Cutting a seven-site cluster with 15 bonds into fragments: lower bounds in the Hubbard model

The seven sites have one orbital each, and the 15 bonds are 1–2–…–7, 1–4, 1–6, 1–7, 2–5, 2–6, 2–7, 3–7, 4–6 and 4–7. The Hamiltonian is H = −t Σ hᵢⱼ + U Σ nᵢ↑nᵢ↓, where hᵢⱼ = Σσ (c†ᵢσ cⱼσ + h.c.) hops along a bond. Here t = 1 and U = 3, so energies are in units of t.

We bound E₀, the lowest energy of this finite lattice model with five electrons, using interacting pieces of at most six sites.

Bounds are rounded outwards (lower ones down, upper ones up), unless marked “about”. Gaps and percentages come from the printed numbers.

From above, the best determinant found gives −8.122 and a Lanczos vector of spin 1/2 over 735 determinants gives E₀ ≤ −8.359, with a hopping energy of −9.53. For a lower bound, put xᵢ = nᵢ − 1 and qᵢ = xᵢ²/2. Since Σxᵢ = −2, the on-site terms equal 3Σqᵢ − 3, and any multiple μ(Σxᵢ + 2) can be subtracted. If H is cut into pieces, E₀ is at least the sum of their lowest eigenvalues, each taken over all electron numbers N and spins S (Anderson's bound).

Start with the stars (a site and its neighbours). A piece that lies inside a larger one is dropped. Each term is shared equally among those of the four pieces that contain it. Here μ = −1.2, which leaves a constant of −0.6. Like pieces share a row.

piece | how many | N, S | energy ≥
−(1/3)(h₁₂ + h₁₄ + h₂₆ + h₂₇ + h₃₇ + h₄₆ + h₄₇) − 0.25(h₁₆ + h₁₇ + h₆₇) − 0.5(h₂₃ + h₃₄) + 0.75(q₁ + q₆ + q₇) + q₂ + q₃ + q₄ + 0.3(x₁ + x₆ + x₇) + 0.4(x₂ + x₃ + x₄) | 2 | 3, 1/2 | −2.391
−(1/3)(h₁₂ + h₂₆ + h₂₇ + h₃₇ + h₅₆) − 0.25(h₁₆ + h₁₇ + h₆₇) − 0.5(h₂₃ + h₂₅) + 0.75(q₁ + q₆ + q₇) + q₂ + q₃ + q₅ + 0.3(x₁ + x₆ + x₇) + 0.4(x₂ + x₃ + x₅) | 2 | 4, 0 | −2.267

So E₀ ≥ −0.6 − 2×2.391 − 2×2.267 = −9.916. The pieces' ground states disagree: ⟨h₆₇⟩ is 0.09 in {1, 2, 3, 5, 6, 7} but 0.57 in {1, 2, 4, 5, 6, 7} (the symmetry-averaged trial state has 0.36), and ⟨q₆⟩ is 0.217 in {1, 2, 3, 5, 6, 7} but 0.324 in {1, 2, 4, 5, 6, 7} (the trial state has 0.240). Moving a little of a term to the piece where it contributes the higher energy raises the sum.

The next table tunes the shares, then adds a free-electron piece that spans the whole graph (its minimum is −Σ|one-electron levels|), and then lets overlapping pieces trade terms Sᵢ·Sⱼ, xᵢxⱼ and longer hops that cancel in the sum. Each entry has its own tuned μ.

pieces | how many | sites in each | equal | tuned | free piece | trades | gap/hopping energy | seconds
bonds | 15 | 2 | −20.300 | −19.796 | −9.711 | −9.711 | 14% | 0.6
stars | 4 | 6 | −9.772 | −8.846 | −8.771 | −8.688 | 3.5% | 17
connected triples | 30 | 3 | −18.283 | −17.335 | −9.674 | −9.475 | 12% | 3.2
triangles and squares | 16 | 3–4 | −16.324 | −14.900 | −9.670 | −9.515 | 12% | 2.0
connected sets of four | 33 | 4 | −14.206 | −12.374 | −9.481 | −9.204 | 8.9% | 6.8
fused triangles and squares (joined in pairs where they share two or more sites) | 5 | 4–6 | −10.884 | −9.920 | −9.144 | −8.793 | 4.6% | 9.1

For the stars, the three steps remove 66%, 5% and 6% of the equal shares' gap. The connected triples end above the triangles and squares, although the latter have up to four sites. Without the free piece, the tuned bonds, connected triples, triangles and squares and connected sets of four do worse than simply dropping U, which gives about −10.25.

Here is a whole certificate on the stars, with the shares from the column “free piece” rounded. Here μ = −1.04, which leaves a constant of −0.92. Two pieces are left with no terms. Copies are images under the symmetries of H. A piece's slack is its mean in the symmetry-averaged trial state less its bound.

piece | copies | N, S | energy ≥ | slack
−0.32(h₁₂ + h₁₄) − 0.18h₁₆ − 0.64h₁₇ − 0.63(h₂₃ + h₃₄) − 0.5(h₂₆ + h₄₆) − 0.22(h₂₇ + h₄₇) − 0.75h₃₇ − 0.28h₆₇ + 1.5(q₁ + q₂ + q₄) + 3q₃ + 0.88q₆ + 2.12q₇ + 0.55x₁ + 0.52(x₂ + x₄) + 0.9x₃ + 0.37x₆ + 0.69x₇ | 2 | 4, 0 | −2.487 | 0.142
−0.36(h₁₂ + h₁₄) − 0.18(h₁₆ + h₁₇) − 0.37(h₂₃ + h₂₅ + h₃₄ + h₄₅) − 0.28(h₂₆ + h₂₇ + h₄₆ + h₄₇) − 0.25(h₃₇ + h₅₆) − 0.44h₆₇ − 0.06x₁ + 0.14(x₃ + x₅) − 0.02(x₆ + x₇) | 1 | free | −2.893 | 0.143

So E₀ ≥ −0.92 − 2×2.487 − 2.893 = −8.787. The slacks of all copies add up to 0.427, which is this certificate's gap up to rounding, and 67% of that lies in the piece on {1, 2, 3, 4, 6, 7} and its image. The best entry in the table of all the cuts gives −8.688 ≤ E₀ ≤ −8.359.